Moment hierarchy for the spin-1/2 Heisenberg model on a bond-depleted kagome lattice, J = (0.2, −0.2, 1)

Spins 1/2 sit on an infinite kagome lattice with 1/4 of its bonds removed. Its 2D cell has twelve sites (A1 to A3, B1 to B6, C1 to C3), and C2(0,1) is C2 shifted by (0,1) cells. Each cell's 18 bonds form three symmetry classes:
class 1, J₁ = 0.2: B1–B2, B1–B6, B2–B6, B3–B4, B3–B5, B4–B5 (making triangles)
class 2, J₂ = −0.2: A1–C1, A1–C3, A2–C1, A2–C2, A3–C2(0,1), A3–C3(0,1) (making hexagons)
class 3, J₃ = 1: A1–B1, A1–B5(−1,0), A2–B2(1,−1), A2–B3, A3–B4, A3–B6 (making three-site paths)
H = Σ J Sᵢ·Sⱼ counts each bond once, with ħ = 1. Bound the ground-state energy per site, e.

Bounds and proved ranges are rounded outwards (lower ends down, upper ends up), and a tiny safety margin can shift even round values. Gaps and percentages come from the printed numbers.

Let c₁, c₂, c₃ be the means of ⟨S·S⟩ over each class. Then e = 0.1 c₁ − 0.1 c₂ + 0.5 c₃. Adding angular momenta shows −c₂ ≥ −1/4 on a bond, 2c₃ ≥ −1 on a two-arm star (A1, B1, B5(−1,0)) and 3c₁ ≥ −3/4 on a triangle (B1, B2, B6). Multiplying by 0.1, 0.25 and 1/30 and summing gives e ≥ −0.3000.

Any state bounds e from above. These repeat a unit along the given cell vectors, perhaps with commuting or disjoint gates on top, so that interval arithmetic can evaluate them on the infinite lattice.
optimized unit | repeated by | e ≤
24 unentangled spins | (1,0) (1,−2) | −0.1584
24 spins with 36 commuting gates exp(−iθSᶻSᶻ), one a bond, in local axes | (1,0) (1,−2) | −0.2589
one 14-site and one 10-site cluster | (1,0) (1,−2) | −0.2683
one 14-site and one 10-site cluster joined by two 4-site and two 3-site gates | (1,0) (1,−2) | −0.2696

The matrix ⟨P†Q⟩ over any list of operators is positive semidefinite in every state. A ground state averaged over symmetries keeps its energy, so entries can be equated under translations and 6 point operations, and many vanish or coincide by spin symmetries and time reversal. Optimizing over the remaining entries, or moments, is a semidefinite program, whose dual certificate is verified in interval arithmetic. Lists are centred on A1, B1 and C1, with 1 included, and reach is the sum of an operator's sites' distances from the centre, in bonds. For example, with A1, C1, B1 as sites 0 to 2, the matrix's real part, summed over components, includes
P \ Q | S₀ | S₁ | S₂ | iS₀×S₁ | iS₀×S₂
S₀ | 3/4 | c₂ | c₃ | −c₂ | −c₃
S₁ | c₂ | 3/4 | ⟨S₁·S₂⟩ | c₂ | 0
S₂ | c₃ | ⟨S₁·S₂⟩ | 3/4 | 0 | c₃
iS₀×S₁ | −c₂ | c₂ | 0 | 3/8 − (1/2)c₂ | (1/2)⟨S₁·S₂⟩
iS₀×S₂ | −c₃ | 0 | c₃ | (1/2)⟨S₁·S₂⟩ | 3/8 − (1/2)c₃

rung | operators added (how many at each centre) | moments | e ≥ | relative gap to −0.2696 | uncertified c₁, c₂, c₃ | seconds
1 | Sᵢ to reach 1 (5+4+3) | 10 | −0.4876 | 81% | −0.38, 0.75, −0.75 | <0.1
2 | Sᵢ to reach 4 (37+32+27) | 131 | −0.4876 | 81% | −0.38, 0.75, −0.75 | <0.1
3 | Sᵢ·Sⱼ on bonds to reach 4 (12+9+8) | 169 | −0.3369 | 25% | −0.25, 0.24, −0.58 | <0.1
4 | Sᵢ×Sⱼ on bonds to reach 6 (22+20+22) | 395 | −0.2856 | 5.9% | −0.18, 0.20, −0.49 | 0.2
5 | rank-2 SᵢSⱼ on bonds to reach 4 (12+9+8) | 395 | −0.2856 | 5.9% | −0.18, 0.20, −0.49 | 0.2
6 | products of spins two steps apart to reach 3 (36+27+21) | 814 | −0.2799 | 3.8% | −0.17, 0.17, −0.49 | 0.6
7 | three-spin products to reach 3 (48+32+28) | 1327 | −0.2785 | 3.3% | −0.16, 0.17, −0.49 | 2
8 | Sᵢ to reach 7 (101+94+89); Sᵢ·Sⱼ on bonds to reach 5 (22+19+18); Sᵢ×Sⱼ on bonds to reach 8 (46+39+32); rank-2 SᵢSⱼ on bonds to reach 5 (22+19+18); products of spins two steps apart to reach 5 (81+66+72); three-spin products to reach 4 (48+40+28) | 4499 | −0.2775 | 2.9% | −0.15, 0.16, −0.49 | 46
Rank 2 is the symmetric traceless part of the tensor product, and pairs two steps apart get all three products. Three-spin products live on connected triples, as Sᵢ(Sⱼ·Sₖ) and Sᵢ·(Sⱼ×Sₖ). The levels of a two-arm star require 2c₃ ≥ −1, but rungs 1, 2 and 3 have −1.50, −1.50 and −1.16. Rung 4 has −0.98.

Starting from rung 7's −0.2785, each group of operators is either dropped or extended by one shell, and the extensions' gains were used to choose rung 8:
operators | e ≥ if dropped | next reach (how many) | moments | e ≥ if extended
Sᵢ | −0.2808 | 5 (51+50+47) | 1738 | −0.2783
Sᵢ·Sⱼ on bonds | −0.2785 | 5 (22+19+18) | 1473 | −0.2785
Sᵢ×Sⱼ on bonds | −0.2811 | 7 (42+36+32) | 1739 | −0.2783
rank-2 SᵢSⱼ on bonds | −0.2785 | 5 (22+19+18) | 1473 | −0.2785
products of spins two steps apart | −0.2802 | 4 (69+66+72) | 2083 | −0.2781
three-spin products | −0.2799 | 4 (48+40+28) | 1441 | −0.2785
Dropping Sᵢ×Sⱼ on bonds costs most, 0.0026 or 29% of that rung's gap. Of the extensions that were run, that of products of spins two steps apart gains most, 0.0004 or 4.5% of that rung's gap. Adding Sᵢ·Sⱼ on bonds gained 0.1507 at first, but none of that is lost by dropping them now.

Rung 8 raises the −0.3000 worked out above to −0.2775, with a separate certificate that isn't printed. So −0.2775 ≤ e ≤ −0.2696, which is 0.1112 to 0.1191 below the unentangled state's −0.1584. Diagonalizing 12 sites with periods (1,0) (0,1) gives an uncertified −0.2712. Minimizing and maximizing a mean under rung 7 and e ≤ −0.2696 bounds it too.
symmetry-averaged mean | rung 8, uncertified | best trial state | proved range
c₁ | −0.150 | −0.100 | −0.218 to −0.026
c₂ | 0.163 | 0.136 | 0.037 to 0.222
c₃ | −0.492 | −0.492 | −0.501 to −0.457
S·S on A1–A2 (2 steps) | 0.044 | not run | −0.118 to 0.174
S·S on A1–B2 (2 steps) | 0.081 | not run | −0.022 to 0.160
S·S on A1–B3 (3 steps) | −0.065 | not run | −0.240 to 0.154
S·S on A1–C2 (3 steps) | 0.099 | not run | not run
S·S on A1–C2(−1,1) (4 steps) | −0.083 | not run | not run

At other values of J₁, rung 7 and a state with commuting gates, its repeating unit and angles chosen afresh for each row, give these bounds, beside the rung's uncertified means:
J₁ | e ≥ | e ≤ | relative gap | c₁ | c₂ | c₃ | S·S on A1–A2
−0.4 | −0.2966 | −0.2832 | 4.7% | 0.18 | 0.19 | −0.48 | 0.08
−0.2 | −0.2799 | −0.2672 | 4.8% | 0.16 | 0.18 | −0.49 | 0.07
0 | −0.2670 | −0.2526 | 5.7% | 0.00 | 0.18 | −0.50 | 0.05
0.4 | −0.2958 | −0.2685 | 10% | −0.18 | 0.16 | −0.49 | 0.05
0.6 | −0.3150 | −0.2810 | 12% | −0.20 | 0.16 | −0.48 | 0.06
1 | −0.3566 | −0.3120 | 14% | −0.22 | 0.16 | −0.47 | 0.06